A renormalized lower bound for the spin-½ Ising J₁–J₂ chain with a field along z

Each site n ∈ ℤ has a spin Sₙ of length ½ (ħ = 1), and

H = Σₙ [SˣₙSˣₙ₊₁ + 0.5 SˣₙSˣₙ₊₂ − 0.5 Sᶻₙ].

Bound the ground-state energy per site, e, by consistent marginals that a matrix-product tensor compresses.

Bounds are rounded outwards (lower ones down, upper ones up). Gaps come from the printed numbers.

Take the matrix-product state with A(↑) = [[5, 0], [0, 1]] and A(↓) = [[0, 2], [−2, 0]]. On the entries 11, 12, 22 of a symmetric M, its transfer map M → ΣAMAᵀ is [[25, 0, 4], [0, 1, 0], [4, 0, 1]], with leading eigenvalue 13 + 4√10 ≈ 25.65. Contracting with the fixed point [[0.860, 0], [0, 0.140]] (shown rounded) on both sides gives ⟨SˣₙSˣₙ₊₁⟩ = −0.0693, ⟨SˣₙSˣₙ₊₂⟩ = −0.0027 and ⟨Sᶻₙ⟩ = 0.4507, so e ≤ −0.2960. Bond dimension χ = 32 gives e ≤ −0.299517. The best product state found has −0.263889, which puts the correlation energy at about 0.035628. Gaps to −0.299517, in brackets below, are fractions of that.

Minimizing the energy over density matrices of a window whose left and right marginals agree gives e ≥ −0.322 on 3 sites (63%), −0.3038 on 4 (12%), −0.3026 on 5 (8.7%), −0.3015 on 6 (5.6%), −0.30002 on 7 (1.4%) and −0.29993 on 8 (1.2%), the last in 16 s.

Beyond six sites, keep only ω = (1⊗W⊗1)ρ(1⊗W⊗1)ᵀ, of side 4χ², where W sends the inner spins to the product of their matrices: ↑↑ → [[25, 0], [0, 1]], ↑↓ → [[0, 10], [−2, 0]], ↓↑ → [[0, 2], [−10, 0]], ↓↓ → [[−4, 0], [0, −4]], and so on. If R and L multiply in one more spin's matrix on the right and on the left, the next length's ω′ ⪰ 0 has tr_right ω′ = (1⊗R)ω(1⊗R)ᵀ and tr_left ω′ = (L⊗1)ω(L⊗1)ᵀ. The state is also averaged over the rotation by π about z, which the six-site ρ must respect. The true state meets all these conditions whatever the tensor, so each entry below is a lower bound on e. A column ends when it stalls, closes the gap or grows costly.

sites | side of ρ | the tensor above | a χ = 3 tensor with energy −0.29941 | a χ = 4 tensor with energy −0.299506
8 | 256 | −0.30010 (1.6%), 0.1 s | −0.29993 (1.2%), 0.3 s | −0.29993 (1.2%), 2 s
12 | 4096 | −0.30009 (1.6%), 0.2 s | −0.299578 (0.17%), 1 s | −0.299574 (0.16%), 10 s
16 | 65536 | not run | −0.299531 (0.039%), 2 s | −0.299528 (0.031%), 22 s
24 | 2²⁴ | not run | −0.299528 (0.031%), 4 s | −0.299526 (0.025%), 59 s
32 | 2³² | not run | −0.299528 (0.031%), 6 s | not run

Compression leaves a gap of 0.000009 at best in this table, 46 times smaller than the 0.000413 of eight full sites. A random χ = 2 tensor gives −0.30044 (2.6%) on 12 sites. Altogether −0.299526 ≤ e ≤ −0.299517. The lower bound comes from the table's entry for 24 sites and χ = 4, and the upper from the state with χ = 32, by separate certificates that are not printed.

uncertified mean | optimum on 24 sites, χ = 4 | a trial state of large χ
SˣₙSˣₙ₊₁ | −0.0695 | −0.0695
SˣₙSˣₙ₊₂ | −0.0235 | −0.0234
Sᶻₙ | 0.4366 | 0.4366